Density-matrix conditions for a six-site cluster with nine bonds in the attractive Hubbard model

The six sites have one orbital each, and the nine bonds are 1–2–3–4–5–6, 1–4, 1–5, 2–5 and 3–5. The Hamiltonian is H = −t Σ hᵢⱼ + U Σ nᵢ↑nᵢ↓, where hᵢⱼ = Σσ (c†ᵢσ cⱼσ + h.c.) hops along a bond. Here t = 1 and U = −6, so energies are in units of t.

We bound E₀, the lowest energy of this finite lattice model with six electrons and any spin, by minimizing ⟨H⟩ under conditions that every two-electron density matrix obeys. The dual solutions are verified in interval arithmetic.

Bounds are rounded outwards (lower ones down, upper ones up, after a tiny safety margin that can shift even round values). Gaps, gains and their percentages come from the printed numbers.

The one-electron levels are −3.323, −0.358, 0 (twice), 1.681 and 2, so six free electrons leave an open shell, with two in the two orbitals at 0. The best determinant found gives E₀ ≤ −20.574 and a Lanczos vector of spin 0 over 400 determinants gives E₀ ≤ −21.248, a correlation energy of 0.674.

Averaged over spin rotations and the eight permutations of the sites that preserve H, the one- and two-electron density matrices have 88 distinct entries, which fix ⟨H⟩ and are tied by ⟨Σnᵢ⟩ = 6 and ⟨c†c(Σnᵢ − 6)⟩ = 0. Condition D asks for ⟨A†A⟩ ≥ 0 for every combination A of products cc, which gives blocks of 21 singlet and 15 triplet pairs. Alone, it lets all 15 electron pairs take the ground state of two electrons with the one-body terms divided by 5. That energy is at least −6.1039 for a singlet and −0.7363 for a triplet, so E₀ ≥ 15×(−6.1039) = −91.5585. This puts 3.11 electrons in one orbital.

Q does the same for c†c†, and G for c†c less a constant, with 36 charge and 36 spin operators. T1 and T2 ask for ⟨A†A + AA†⟩ ≥ 0 with A made of ccc or of c†cc, in which three-electron terms cancel; T2 has 216 spin-½ and 90 spin-3/2 operators. Symmetry splits the blocks further.

conditions | largest block | seconds | E₀ ≥ | gap/correlation energy
DQ | 9 | 0.04 | −90.001 | 10201%
DG | 12 | 0.07 | −21.529 | 42%
DQG | 12 | 0.07 | −21.488 | 36%
DQG + T1 | 19 | 0.1 | −21.389 | 21%
DQG + T2 terms within a bond | 21 | 0.1 | −21.445 | 29%
DQG + T2 terms on any two sites | 30 | 0.2 | −21.305 | 8.5%
DQG + T1 + T2 | 60 | 0.8 | −21.267 | 2.8%

The optima found violate the missing conditions by these lowest eigenvalues, for A with a unit vector of coefficients over distinct products of spin orbitals.

optimum | Q (singlet, triplet) | G (charge, spin) | T1 (spin ½, 3/2) | T2 (spin ½, 3/2)
D | −1.0, −1.0 | −3.2, −6.2 | −1.4, −1.3 | −6.2, −6.2
DQ | imposed | −0.15, −2.0 | −0.50, −0.50 | −2.0, −2.0
DG | −0.084, −0.0025 | imposed | −0.12, −0.024 | −0.16, −0.078
DQG | imposed | imposed | −0.071, −0.028 | −0.091, −0.060
DQG + T1 | imposed | imposed | imposed | −0.034, −0.026

A most violated T2 operator at the DQG optimum has 14%, 49% and 37% of its weight on one, two and three sites. Of the 0.221 that T1 and T2 gain together, T1 alone brings 45% and T2 within bonds 19%. Taking one block out of DQG lowers its unrounded bound by 68.513 for G's spin block, 0.050 for G's charge block, 0.046 for D's singlets and 0.042 for Q's singlets, and by under 0.001 for D's triplets or Q's triplets. Some of the uncertified optimal moments compare with the symmetry-averaged trial state's as follows.

moment | DQ | DQG | all five | trial state
⟨n₁⟩ | 1.000 | 0.933 | 0.920 | 0.911
⟨n₅⟩ | 1.000 | 0.601 | 0.541 | 0.528
⟨n₆⟩ | 1.000 | 1.668 | 1.777 | 1.826
⟨n₁↑n₁↓⟩ | 2.500 | 0.407 | 0.397 | 0.393
⟨n₅↑n₅↓⟩ | 2.500 | 0.218 | 0.176 | 0.168
⟨n₆↑n₆↓⟩ | 2.500 | 0.804 | 0.860 | 0.885
⟨h₁₂⟩ | 0.000 | 0.621 | 0.623 | 0.625
⟨h₁₅⟩ | 0.000 | 0.589 | 0.582 | 0.577
⟨h₅₆⟩ | 0.000 | 0.737 | 0.709 | 0.697
⟨S₁·S₂⟩ | 0.000 | −0.026 | −0.029 | −0.029
⟨S₁·S₅⟩ | 0.000 | −0.023 | −0.026 | −0.027
⟨S₅·S₆⟩ | 0.000 | −0.029 | −0.035 | −0.035
natural occupation 2 | 1.000 | 1.744 | 1.765 | 1.767
natural occupation 3 | 1.000 | 0.999 | 0.958 | 0.941
natural occupation 4 | 1.000 | 0.999 | 0.958 | 0.941
natural occupation 5 | 1.000 | 0.246 | 0.260 | 0.257

As U varies, the first three rungs give these lower bounds.

U | best determinant | trial spin | E₀ ≤ | DQ | DG | DQG | last gap/correlation energy
−4 | −15.652 | 0 | −16.156 | −60.001 | −16.341 | −16.318 | 32%
1 | −6.058 | 0 | −6.130 | −6.281 | −6.175 | −6.157 | 38%
2 | −4.856 | 0 | −5.128 | −5.539 | −5.304 | −5.221 | 34%
4 | −3.091 | 0 | −3.713 | −4.577 | −4.092 | −3.950 | 38%
8 | −1.702 | 0 | −2.263 | −3.482 | −2.736 | −2.610 | 62%
16 | −0.870 | 0 | −1.216 | −2.401 | −1.597 | −1.507 | 84%